Bounds on the spin states of two spin-3/2 ions joined by a ligand at 80°

The cluster has eight orbitals and 10 electrons, with model parameters in eV:
- ions A and B: orbitals d₁, d₂ and d₃ at ε = −9.8; U = 5, J = 0.8
- ligand L: orbitals x and y at ε = −8; U = 4, J = 0.8
Each atom has Σ εᵢnᵢ + U Σ nᵢ↑nᵢ↓, plus Kanamori's (U − 5J/2)nᵢnⱼ − 2J Sᵢ·Sⱼ + J(c†ᵢ↑c†ᵢ↓cⱼ↓cⱼ↑ + h.c.) for each pair of its orbitals. The hopping −t Σσ (c†ᵢσ cⱼσ + h.c.) has t = 0.77 for A(d₁)–L(x); t = −0.77 for B(d₁)–L(x); t = 0.92 for A(d₁)–L(y) and B(d₁)–L(y); t = 0.1 for A(d₁)–B(d₁).

E(S) is this finite model's lowest energy with total spin S, measured from −59.2 eV, the rounded minimum without hopping. Which spin is lowest, and how much of the Hilbert space does a proof need?

Bounds are rounded outwards (lower ones down, upper ones up, after a tiny safety margin that can shift even round values). Differences and percentages come from the printed numbers.

Write n(s) for an atom with n electrons and spin s. The atomic multiplets used below are
- A and B: 2(1) at −17; 2(0) at −15.4; 3(3/2) at −21.6; 3(1/2) at −19.2; 4(1) at −19.6; 4(0) at −18
- L: 2(1) at −14.4; 2(0) at −12.8 and −11.2; 3(1/2) at −16; 4(0) at −16

Sort the states of spin S into classes by the multiplet on each atom, merging classes that differ by a symmetry of the bond pattern. If a state's parts have lengths xₖ, then ⟨H⟩ ≥ Σ fₖxₖ² − 2Σ τₖₗxₖxₗ, where fₖ is class k's atomic energy and τₖₗ, for l < k, is the norm of the hopping between two classes. So this comparison matrix's lowest eigenvalue bounds E(S) from below. H also conserves the parity of the electron count in each of {A(d₁), L(x), L(y), B(d₁)}, A(d₂), A(d₃), B(d₂) and B(d₃), so each parity sector can have its own matrix, and E(S) is at least the least of their bounds. Numerically a lowest state lies in (even, odd, odd, odd, odd) for S = 0 and 3. There the matrix has 13 classes for S = 0 and three classes for S = 3. Hopping within a class lowers f by the amount shown.

class | A L B | f | τ to earlier rows, S = 0 | τ to earlier rows, S = 3 | x² at the bound, S = 3 | true weight
1 | 3(3/2) 4(0) 3(3/2) | 0 | – | – | 0.686 | 0.697
2 | 4(1) 3(1/2) 3(3/2) | 2 | 1.70 to 1, 0.0333 within | 1.70 to 1, 0.100 within | 0.295 | 0.285
3 | 4(1) 3(1/2) 3(1/2) | 4.4 | 0.0943 to 2, 0.0333 within | no such state | – | –
4 | 3(1/2) 4(0) 3(1/2) | 4.8 | 1.70 to 3 | no such state | – | –
5 | 4(1) 2(1) 4(1) | 5.6 | 0.980 to 2, 1.39 to 3 | 1.70 to 2 | 0.019 | 0.018
6 | 4(0) 3(1/2) 3(1/2) | 6 | 0.100 to 3, 1.70 to 4, 0.100 within | no such state | – | –
7 | 4(1) 4(0) 2(1) | 6.6 | 0.163 to 1, 1.39 to 2, 0.980 to 3, 0.115 to 4 | no such state | – | –
8 | 4(1) 2(0) 4(1) | 7.2 | 1.39 to 2, 0.980 to 3 | no such state | – | –
9 | 4(1) 2(1) 4(0) | 7.2 | 1.20 to 3, 1.20 to 6 | no such state | – | –
10 | 4(1) 2(0) 4(1) | 8.8 | 1.39 to 2, 0.980 to 3 | no such state | – | –
11 | 4(0) 4(0) 2(0) | 9.8 | 0.200 to 4, 1.70 to 6 | no such state | – | –
12 | 4(0) 2(0) 4(0) | 10.4 | 1.70 to 6 | no such state | – | –
13 | 4(0) 2(0) 4(0) | 12 | 1.70 to 6 | no such state | – | –

With their entries unrounded, the matrices' lowest eigenvalues are at least −1.2906 and −1.1137. Next, keep all states below a cut in f. Alone they give an upper bound. Keeping their coupling to the rest, whose own block is replaced by floors from its comparison matrix, gives a lower bound. For S = 3 the cuts keep 1, 13, 22 and 28 of 28 states. The last row is a verified diagonalization, and the others took 26 s in all.

method | E(0) | E(1) | E(2) | E(3)
classes by charge alone | ≥ −2.2092 | ≥ −2.2227 | ≥ −1.8475 | ≥ −1.1624
classes by multiplet | ≥ −1.4447 | ≥ −2.2988 | ≥ −2.0360 | ≥ −1.1624
classes by multiplet and parity | ≥ −1.2906 | ≥ −1.6462 | ≥ −1.6123 | ≥ −1.1137
cut at 1 eV | [−1.291, 0.001] | [−1.647, 0.001] | [−1.613, 0.001] | [−1.114, 0.001]
cut at 3 eV | [−1.291, −0.968] | [−1.565, −0.969] | [−1.228, −0.971] | [−1.086, −0.974]
cut at 6 eV | [−1.149, −1.006] | [−1.149, −1.020] | [−1.0771, −1.0482] | [−1.0859, −1.0858]
cut at 10 eV | [−1.0681, −1.0680] | [−1.0711, −1.0710] | [−1.0771, −1.0770] | [−1.0859, −1.0858]
all states | [−1.06803, −1.06802] | [−1.07107, −1.07106] | [−1.07707, −1.07706] | [−1.08590, −1.08589]

For S = 3 the multiplet bound in the sector shown misses the last row's upper end by 0.02781 eV, or 2.6% of |E(3)|, which measures the gain from hopping. Making the true state's couplings between classes all negative changes nothing, so the slack comes from its parts not attaining the norms and floors. Finer classes needn't help: for S = 1 and 2, splitting the charge classes by multiplet lowers the bound. The ground state is a septet, and the quintet is 8.82 to 8.84 meV higher. Given its upper bound, the rows down to the cut at 10 eV already exclude the other spins shown. Comparing the bounds by multiplet and parity with each other would wrongly favour S = 1. Successive intervals from S = 0 are in the ratio 1 : 1.97 : 2.90, where a Heisenberg coupling gives 1 : 2 : 3 and pure double exchange gives equal ones.

With every hopping scaled, the bound by multiplet and parity and a numerical eigenvector give these brackets.

factor | E(0) | E(1) | E(2) | E(3) | width/|E(3)|
0.25 | [−0.0902, −0.0873] | [−0.0926, −0.0874] | [−0.0929, −0.0875] | [−0.08855, −0.08765] | 1.0%
0.5 | [−0.352, −0.324] | [−0.385, −0.324] | [−0.389, −0.325] | [−0.3330, −0.3270] | 1.8%
1.5 | [−2.654, −1.995] | [−4.022, −2.002] | [−3.376, −2.015] | [−2.091, −2.033] | 2.9%
2 | [−4.353, −3.014] | [−7.208, −3.024] | [−5.352, −3.043] | [−3.160, −3.071] | 2.9%